Bounds on the spin states of a tetrahedron of two-orbital ions with nine electrons

The cluster has eight orbitals and nine electrons, with model parameters in eV:
- ions A, B, C and D: orbitals a and b at ε = 0; U = 5, J = 0.8
Each atom has Σ εᵢnᵢ + U Σ nᵢ↑nᵢ↓, plus Kanamori's (U − 5J/2)nᵢnⱼ − 2J Sᵢ·Sⱼ + J(c†ᵢ↑c†ᵢ↓cⱼ↓cⱼ↑ + h.c.) for each pair of its orbitals. The hopping −t Σσ (c†ᵢσ cⱼσ + h.c.) has t = 0.2 for A(a)–B(a), B(a)–C(a), C(a)–D(a), A(a)–D(a), A(a)–C(a) and B(a)–D(a).

E(S) is this finite model's lowest energy with total spin S, measured from 18.8 eV, the rounded minimum without hopping. Which spin is lowest, and how much of the Hilbert space does a proof need?

Bounds are rounded outwards (lower ones down, upper ones up, after a tiny safety margin that can shift even round values). Unless stated otherwise, differences and percentages come from the printed numbers, and those marked ≤ are rounded up.

Write n(s) for an atom with n electrons and spin s. The atomic multiplets used below are
- A, B, C and D: 1(1/2) at 0; 2(1) at 2.6; 2(0) at 4.2; 3(1/2) at 11

Sort the states of spin S into classes by the multiplet on each atom, merging classes that differ by a symmetry of the bond pattern. If a state's parts have lengths xₖ, then ⟨H⟩ ≥ Σ fₖxₖ² − 2Σ τₖₗxₖxₗ, where fₖ is class k's atomic energy and τₖₗ, for l < k, is the norm of the hopping between two classes. So this comparison matrix's lowest eigenvalue bounds E(S) from below. H also conserves the parity of the electron count in each of {A(a), B(a), C(a), D(a)}, A(b), B(b), C(b) and D(b), so each parity sector can have its own matrix, and E(S) is at least the least of their bounds. Numerically a lowest state lies in (odd, odd, odd, odd, odd) for S = 1/2 and 7/2. There the matrix has six classes for S = 1/2 and one class for S = 7/2. Hopping within a class lowers f by the amount shown.

class | A B C D | f | τ to earlier rows, S = 1/2 | τ to earlier rows, S = 7/2 | x² at the bound, S = 7/2 | true weight
1 | 3(1/2) 2(1) 2(1) 2(1) | 0 | 0.300 within | 0.600 within | 1.000 | 1.000
2 | 3(1/2) 2(1) 2(1) 2(0) | 1.6 | 0.224 to 1, 0.300 within | no such state | – | –
3 | 3(1/2) 2(1) 2(0) 2(0) | 3.2 | 0.283 to 2, 0.256 within | no such state | – | –
4 | 3(1/2) 2(0) 2(0) 2(0) | 4.8 | 0.300 to 3, 0.300 within | no such state | – | –
5 | 3(1/2) 3(1/2) 2(1) 1(1/2) | 5.8 | 0.600 to 1, 0.466 to 2, 0.224 to 3, 0.356 within | no such state | – | –
6 | 3(1/2) 3(1/2) 2(0) 1(1/2) | 7.4 | 0.450 to 2, 0.387 to 3, 0.374 to 4, 0.436 to 5, 0.256 within | no such state | – | –

With their entries unrounded, the matrices' lowest eigenvalues are at least −0.4096 and −0.6001. Next, keep all states below a cut in f. Alone they give an upper bound. Keeping their coupling to the rest, whose own block is replaced by floors from its comparison matrix, gives a lower bound. For S = 7/2 the cuts keep 8, 8 and 8 of 8 states. The last row is a verified diagonalization, and the others took 57 s in all.

method | E(1/2) | E(3/2) | E(5/2) | E(7/2)
classes by charge alone | ≥ −0.438 | ≥ −0.531 | ≥ −0.607 | ≥ −0.601
classes by multiplet | ≥ −0.455 | ≥ −0.558 | ≥ −0.641 | ≥ −0.601
classes by multiplet and parity | ≥ −0.410 | ≥ −0.507 | ≥ −0.592 | ≥ −0.601
cut at 1 eV | [−0.398, −0.299] | [−0.480, −0.399] | [−0.527, −0.499] | [−0.601, −0.599]
cut at 3 eV | [−0.360, −0.328] | [−0.437, −0.424] | [−0.519, −0.512] | [−0.601, −0.599]
cut at 6 eV | [−0.345, −0.344] | [−0.436, −0.435] | [−0.519, −0.518] | [−0.601, −0.599]
all states | [−0.3444, −0.3443] | [−0.4355, −0.4354] | [−0.5186, −0.5185] | [−0.6001, −0.5999]

For S = 7/2 the multiplet bound in the sector shown is tight to 10⁻⁶ eV before rounding. Finer classes needn't help: for S = 1/2, 3/2 and 5/2, splitting the charge classes by multiplet lowers the bound. The ground state is an octet, and the sextet is 81.3 to 81.6 meV higher. Given its upper bound, the rows down to classes by multiplet and parity already exclude the other spins shown.

With every hopping scaled, the bound by multiplet and parity and a numerical eigenvector give these brackets.

factor | E(1/2) | E(3/2) | E(5/2) | E(7/2) | width/|E(7/2)|
0.25 | [−0.0811, −0.0779] | [−0.1059, −0.1024] | [−0.1303, −0.1263] | [−0.15001, −0.14999] | ≤0.02%
0.5 | [−0.176, −0.161] | [−0.225, −0.209] | [−0.272, −0.255] | [−0.30001, −0.29999] | ≤0.01%
1.5 | [−0.718, −0.544] | [−0.861, −0.674] | [−0.962, −0.788] | [−0.90001, −0.89999] | ≤0.01%
2 | [−1.110, −0.760] | [−1.297, −0.922] | [−1.380, −1.062] | [−1.20001, −1.19999] | ≤0.01%